The 5fσ level of He⁺ beside an antiproton at R = 30 bohr

An electron in ℝ³ has H = −½Δ − 2/r_A + 1/r_B in atomic units, with A and B fixed 30 apart. In ξ = (r_A+r_B)/30 and η = (r_B−r_A)/30, 5fσ has axial angular momentum m = 0, one node in ξ and 3 nodes in η. We enclose the 5fσ eigenvalue E.

Bounds are rounded outwards (lower ones down, upper ones up). Gaps and percentages come from the printed numbers, unless stated otherwise.

At R = 0 the level is the 5f state of charge 1, at −1/50. At large R, 5fσ becomes A's n = 5 parabolic state with n₁ = 1, n₂ = 3, at −2/25. The multipole series −2/25 + 1/R + 15/(2R²) estimates −0.0383, without proof.

With E = −(1/450)p², 2r_Ar_B(H−E) splits into
X = −∂(ξ²−1)∂ + p²(ξ²−1) − 30ξ on ξ > 1 and Y = −∂(1−η²)∂ + p²(1−η²) − 90η on |η| < 1.
Let α be X's second eigenvalue, and β Y's fourth. Both grow with p, and they cancel at the p of 5fσ. So any p and λ with α ≥ λ ≥ −β prove E ≥ −(1/450)p², and the reverse inequalities prove the reverse.

For a lower bound take p = 4.7 and λ = −7, and put ν = 30/2p = 150/47 and x = 9.4(ξ−1). Expand in Laguerre functions, f = e^(−x/2) Σ cₖLₖ(x). X is the diagonal 18.8(k+1/2) − ν(ν−1) − 30, plus D†D with D = x d/dx + x/2 − 103/47. D†D is a sum of squares that link neighbouring k. Dropping the squares that reach k ≥ 3 can only lower X + 7. It leaves a diagonal tail ≥ 35.8 and this form, exact in the proof and rounded here:
−20.59c₀² − 1.794c₁² + 17.01c₂² + (2.191c₀ + c₁)² + (1.191c₁ + 2c₂)².
Gaussian elimination, here and below on the exact form, gives the pivots −15.8 (c₀), 0.930 (c₁), 14.9 (c₂). Each negative one counts an eigenvalue under λ, and with one negative pivot, α ≥ −7.

On series Σ (2l+1)uₗPₗ(η) of Legendre polynomials, Y − 7 has the form Σ [(2l+1)(l²+l−97)uₗ² + 90(l+1)(uₗ−uₗ₊₁)² + 22.09(l+1)(l+2)(uₗ−uₗ₊₂)²/(2l+3)]. Dropping the squares that reach l ≥ 11 leaves a tail ≥ 35 and this symmetric 11×11 band matrix:
l | diagonal | to l+1 | to l+2 | pivot
0 | 7.727 | −90 | −14.73 | 7.73
1 | 11.51 | −180 | −26.51 | −1037
2 | 47.60 | −270 | −37.87 | 139
3 | 110.6 | −360 | −49.09 | −380
4 | 215.1 | −450 | −60.25 | 694
5 | 373.5 | −540 | −71.37 | 156
6 | 597.7 | −630 | −82.47 | −1522
7 | 899.9 | −720 | −93.56 | 1391
8 | 1292 | −810 | −104.6 | 972
9 | 1671 | −900 | – | 912
10 | 1278 | – | – | 187
With 3 negative pivots, β ≥ 7 and E ≥ −(1/450)(4.7)² ≥ −0.0491.

For an upper bound keep every square, but set the coefficients with k ≥ 3 or l ≥ 11 to zero, which can only raise α and β. At p = 4.28, λ = −9.7 and ν = 375/107, X + 9.7 gives
−20.52c₀² − 3.398c₁² + 13.72c₂² + (2.505c₀ + c₁)² + (1.505c₁ + 2c₂)² + (0.5047c₂)²,
with pivots −14.2 (c₀), 0.306 (c₁), −11.6 (c₂), so α < −9.7. Y − 9.7 gives Σ [(2l+1)(l²+l−99.7)uₗ² + 90(l+1)(uₗ−uₗ₊₁)² + 18.3184(l+1)(l+2)(uₗ−uₗ₊₂)²/(2l+3)]:
l | diagonal | to l+1 | to l+2 | pivot
0 | 2.512 | −90 | −12.21 | 2.51
1 | −1.118 | −180 | −21.98 | −3225
2 | 25.12 | −270 | −31.40 | 84.0
3 | 78.79 | −360 | −40.71 | −762
4 | 174.1 | −450 | −49.96 | 439
5 | 323.2 | −540 | −59.18 | −86.8
6 | 538.2 | −630 | −68.39 | 4519
7 | 831.3 | −720 | −77.58 | 860
8 | 1214 | −810 | −86.77 | 605
9 | 1699 | −900 | – | 425
10 | 2298 | – | – | −188
With 4 negative pivots, β < 9.7 and E < −0.0407.

Keeping N Laguerre and L Legendre terms, and tuning p, gives these bounds on E. The spreads are the distances between the two bounds on α, and on β, at the true p.
N | L | α spread | β spread | lower | upper | gap/(−E) | time
0 | 0 | – | – | −0.719 | none | – | 6 ms
3 | 5 | 0.005 | 117 | −0.248 | −0.001 | 585% | 10 ms
3 | 7 | 0.005 | 54 | −0.146 | −0.017 | 306% | 10 ms
3 | 9 | 0.005 | 16 | −0.0677 | −0.0339 | 80% | 10 ms
3 | 11 | 0.005 | 3 | −0.0461 | −0.0411 | 12% | 9 ms
3 | 13 | 0.005 | 0.1 | −0.04238 | −0.04218 | 0.47% | 8 ms
3 | 15 | 0.005 | 0.002 | −0.0422202 | −0.0422118 | 0.020% | 9 ms
4 | 17 | 7×10⁻⁶ | 8×10⁻⁶ | −0.042213453 | −0.042213430 | 5.4×10⁻⁵% | 9 ms
5 | 19 | 7×10⁻⁸ | 2×10⁻⁸ | −0.04221343437 | −0.04221343424 | 3.1×10⁻⁷% | 10 ms
The first row, with no squares, solves 6p + 15/p − 225/p² = 108. With long cuts but one whole group of squares omitted, the bound is −0.241 without 90(1−η) (471% too low), −0.0784 without p²(1−η²) (86% too low) and −0.0460 without D†D (9.0% too low). The estimate −0.0383 was 9.3% too high.

Uncertified, the eigenfunctions of X and Y for 5fσ have ⟨ξ⟩ = 1.375, ⟨ξ²⟩ = 1.983, ⟨η⟩ = 0.507 and ⟨η²⟩ = 0.360. So ⟨1/r_A⟩ = (1/15)(1.375 + 0.507)/(1.983 − 0.360) = 0.0773, ⟨1/r_B⟩ = (1/15)(1.375 − 0.507)/(1.983 − 0.360) = 0.0357. Their unrounded values give ⟨−½Δ⟩ = 0.0768 and, by the virial theorem, dE/dR = −0.0012.

Going through the components of 5f, cuts that reach a gap of 0.01% before rounding give:
level | ξ, η nodes | p | N | L | E
5fσ | 1, 3 | 4.4 | 4 | 15 | [−0.042216, −0.042213]
5fπ | 1, 2 | 4.6 | 3 | 14 | [−0.046620, −0.046618]
5fδ | 1, 1 | 4.7 | 3 | 12 | [−0.049913, −0.049908]
5fφ | 1, 0 | 4.9 | 4 | 10 | [−0.052463, −0.052458]
This proves 5fφ < 5fδ < 5fπ < 5fσ.